Lowest energy at 6 flux quanta per cell in a hexagonal lattice with plane group p3m1

A spinless charge in the infinite plane has H = (−i∇ − A)² + V, with

V = 0.05 C₁ − 0.05 C₂ + 0.05 C₃
C₁ = sin x − sin y − sin(x − y)
C₂ = cos(2x − y) + cos(x − 2y) + cos(x + y)
C₃ = sin 2x − sin 2y − sin(2x − 2y)

The coordinates are the phases bᵢ·r of the cell's reciprocal basis, so ∇² = ∂x² + ∂x∂y + ∂y², with energies in units of ħ²b₁²/2m. Reciprocal vectors G = (h, j) have integer entries, and |G|² = h² + hj + j². Lengths are in units of 1/b₁. The field B = curl A is uniform, and B times the cell's area is 2π × 6. Bound the bottom E₀ of the spectrum.

Bounds are rounded outwards (lower ones down, upper ones up) unless marked ≈, and the factors exp(−X/2) and √(1 − exp(−X)) below are rounded up. Percentages come from the printed numbers.

The cell's area is 4π²/√0.75, so B ≈ 0.82699334, and without V the Landau levels are (2n + 1)B. Term by term V ≥ −(0.05×3 + 0.05×3 + 0.05×3) = −0.45, and subdividing the cell proves V ≥ v = −0.151. Hence E₀ ≥ B + v ≥ 0.6759. By the diamagnetic inequality, E₀ is also at least its value with no field, which plane waves put above −0.0061. To mix the two, let K = (−i∇ − A)² ≥ B and write H = 0.9K + (0.1K + V). The bracket is at least the bottom of −0.1∇² + V, which plane waves put above −0.0537. So E₀ ≥ 0.9B − 0.0537 ≥ 0.6905, better than either.

Let P project on the lowest Landau level. It turns a wave exp(iG·r) into exp(−X/2) times a unitary, with X = |G|²/2B. These are the waves of V and V²:

wave | G² | sum of coefficients' sizes ≤ | X | exp(−X/2) ≤
C₁ | 1 | 3 | 0.6046 | 0.740
C₂ | 3 | 3 | 1.814 | 0.404
C₃ | 4 | 3 | 2.418 | 0.299
C₅ = cos 2x + cos 2y + cos(2x − 2y) | 4 | 3 | 2.42 | 0.299
C₆ = cos(3x − 2y) + cos(3x − y) + cos(2x − 3y) + cos(2x + y) + cos(x − 3y) + cos(x + 2y) | 7 | 6 | 4.23 | 0.121
C₉ = cos(4x − 2y) + cos(2x − 4y) + cos(2x + 2y) | 12 | 3 | 7.26 | 0.027
C₁₀ = sin(4x − 3y) − sin(4x − y) + sin(3x − 4y) − sin(3x + y) − sin(x − 4y) + sin(x + 3y) | 13 | 6 | 7.86 | 0.020
C₁₁ = cos 4x + cos 4y + cos(4x − 4y) | 16 | 3 | 9.67 | 0.008

So ‖PVP‖ ≤ 0.15×0.74 + 0.15×0.404 + 0.15×0.299 = 0.21645. Each wave leaks out of the level with amplitude √(1 − exp(−X)), so the squared coupling to higher levels is at most (0.15×0.674 + 0.15×0.915 + 0.15×0.955)² ≤ 0.1457. It's also at most ‖PV²P‖, and
V² = 0.01125 + 0.005 C₃ − 0.00375 C₅ + 0.0025 C₆ + 0.00375 C₉ + 0.0025 C₁₀ − 0.00125 C₁₁
makes that at most 0.01125 + 0.015×0.299 + 0.01125×0.299 + 0.015×0.121 + 0.01125×0.027 + 0.015×0.02 + 0.00375×0.008 ≤ 0.0216. The two blocks of H are at least B − 0.21645 ≥ 0.61054 and 3B + v ≥ 2.32998. The 2×2 matrix with that diagonal and squared coupling 0.0216 gives E₀ ≥ 0.5980, which is no improvement. From above, the level's Gaussian state damps each wave by exp(−X). Centred at (4/3, 2/3)π, where C₁ ≈ −2.598, C₂ ≈ 3.000 and C₃ ≈ 2.598, it gives E₀ ≤ 0.7432.

The unitaries for (1, 0) and (0, 1) commute up to exp(±2πi × 1/6), so they reduce to 6×6 clock and shift matrices, times phases exp(iθ₁) and exp(iθ₂). Now let P keep N levels. At each θ, Ritz's method gives an upper bound. Any E < (2N + 1)B + v is a lower one if no eigenvalue falls below it on subtracting [PV²P − (PVP)²]/[(2N + 1)B + v − E] (Schur). The best state's energy is stationary in θ, so a grid of half-spacing δ misses it by at most ½Σ|V(G)|(|h| + |j|)²δ² ≈ 1.30δ², an allowance that the lower bounds include.

N | (2N + 1)B + v | E₀ ≥ | E₀ ≤ | width/(B − E₀) | allowance for θ | time
1 | 2.33 | 0.7329 | 0.7357 | 3.0% | 1.4×10⁻⁵ | 0.6 s
2 | 3.98 | 0.73383 | 0.73459 | 0.82% | 1.4×10⁻⁵ | 0.7 s
4 | 7.29 | 0.73406 | 0.73418 | 0.13% | 1.4×10⁻⁵ | 1.1 s
8 | 13.91 | 0.734085 | 0.734102 | 0.018% | 1.4×10⁻⁵ | 2.7 s

So 0.734085 ≤ E₀ ≤ 0.734102, and the lattice lowers the energy by between 0.092891 and 0.092909. The lowest level's upper bound alone finds 98% of the proved 0.092891. At other fields:

flux quanta | B | E₀ | B − E₀
0 | 0 | [−0.0061, −0.0060] | [0.0060, 0.0061]
3 | 0.413497 | [0.3505, 0.3507] | [0.0627, 0.0630]
6 | 0.82699334 | [0.734085, 0.734102] | [0.092891, 0.092909]
12 | 1.65399 | [1.5323, 1.5327] | [0.1212, 0.1217]